Two electrons in an oblate quantum dot

Two electrons in a trap with frequencies 1, 1 and 3 have the relative Hamiltonian H = p² + ¼[x² + y² + 9z²] + λ/r on ℝ³, in oscillator units, with λ = 2. E₁ ≤ E₂ ≤ … are its triplet levels that are odd in z, with angular momentum 0 about that axis.

Bounds, including ρ, are rounded outwards (lower ones down, upper ones up). Gaps come from the printed numbers.

At λ = 0, the levels 3(i + ½) + (j + 1), with i odd and j = 0, 2, …, begin with 5.5 at (1, 0), 7.5 at (1, 2), 9.5 at (1, 4), 11.5 at (1, 6), 11.5 at (3, 0) and 13.5 at (1, 8). The tangent 2/r ≥ 3/1.98 − r²/1.98³ takes 0.51531 off each squared trap frequency, leaving modes 2.9128 and 0.6962. So E₁ ≥ 6.580 from 1.5152 + 1.5 × 2.9128 + 1 × 0.6962 and E₂ ≥ 7.973 from 1.5152 + 1.5 × 2.9128 + 3 × 0.6962.

Trial functions are rᵏ Y(l, m = 0) exp(−0.425r²), with θ the angle from the z axis and |l| ≤ k ≤ D. H sends rᵏ to [l(l + 1) − k(k + 1)]rᵏ⁻² + λrᵏ⁻¹ + (1.7k + 2.55)rᵏ + (−0.4725 + 2 cos²θ)rᵏ⁺², and between l = 1, 3 and 5, cos²θ has diagonal 3/5, 23/45, 59/117 and couplings √(12/175) and √(400/6237).

Levels rise with λ, and if Eₙ₊₁ ≥ ρ, a state with mean η < ρ and variance σ² proves Eₙ ≥ η − σ²/(ρ − η). So start from E₆ ≥ 13.5, and raise λ while the Ritz value of E₅ (D = 28) stays under that.
λ | Ritz values just below η | η − σ²/(ρ − η) | from here on
2 | 6.81, 8.52, 10.37, 12.26 | 12.6486 − (1.2×10⁻⁶)/(13.5 − 12.6486) | E₅ ≥ 12.648
2 | 6.81, 8.52, 10.37 | 12.2636 − (2.4×10⁻⁵)/(12.648 − 12.2636) | E₄ ≥ 12.263

At λ = 2, take ρ = 12.263. On the lowest three Ritz vectors, each negative eigenvalue μ of H − ρ against (H − ρ)² gives one of Lehmann's lower bounds ρ + 1/μ, from E₃ down. E₁'s gap is relative to its Coulomb shift 1.31.
D | functions | E₃ | E₂ | E₁ | σ² for E₁ | gap | time
4 | 6 | [8.08, 12.79] | [6.53, 9.85] | ≤ 7.010 | 0.99 | – | 7 ms
6 | 12 | [8.94, 11.55] | [6.86, 8.94] | [3.52, 6.86] | 0.35 | 255% | 10 ms
8 | 20 | [9.19, 10.86] | [7.69, 8.64] | [6.774, 6.820] | 0.088 | 3.5% | 10 ms
12 | 42 | [10.06, 10.42] | [8.501, 8.528] | [6.81210, 6.81263] | 0.0026 | 0.040% | 20 ms
16 | 72 | [10.345, 10.371] | [8.52255, 8.52328] | [6.8124949, 6.8125031] | 4.4×10⁻⁵ | 0.00063% | 50 ms
24 | 156 | [10.368564, 10.368587] | [8.52316996, 8.52317020] | [6.812501544, 6.812501546] | 6.2×10⁻⁹ | 1.5×10⁻⁷% | 0.10 s
For E₁ alone, ρ = 7.973 would have served too. E₁'s trial state has weights 0.7256, 0.2302, 0.0385, 0.0050, 0.0006 in l = 1, 3, 5, 7, 9, and under 0.0001 in each other l.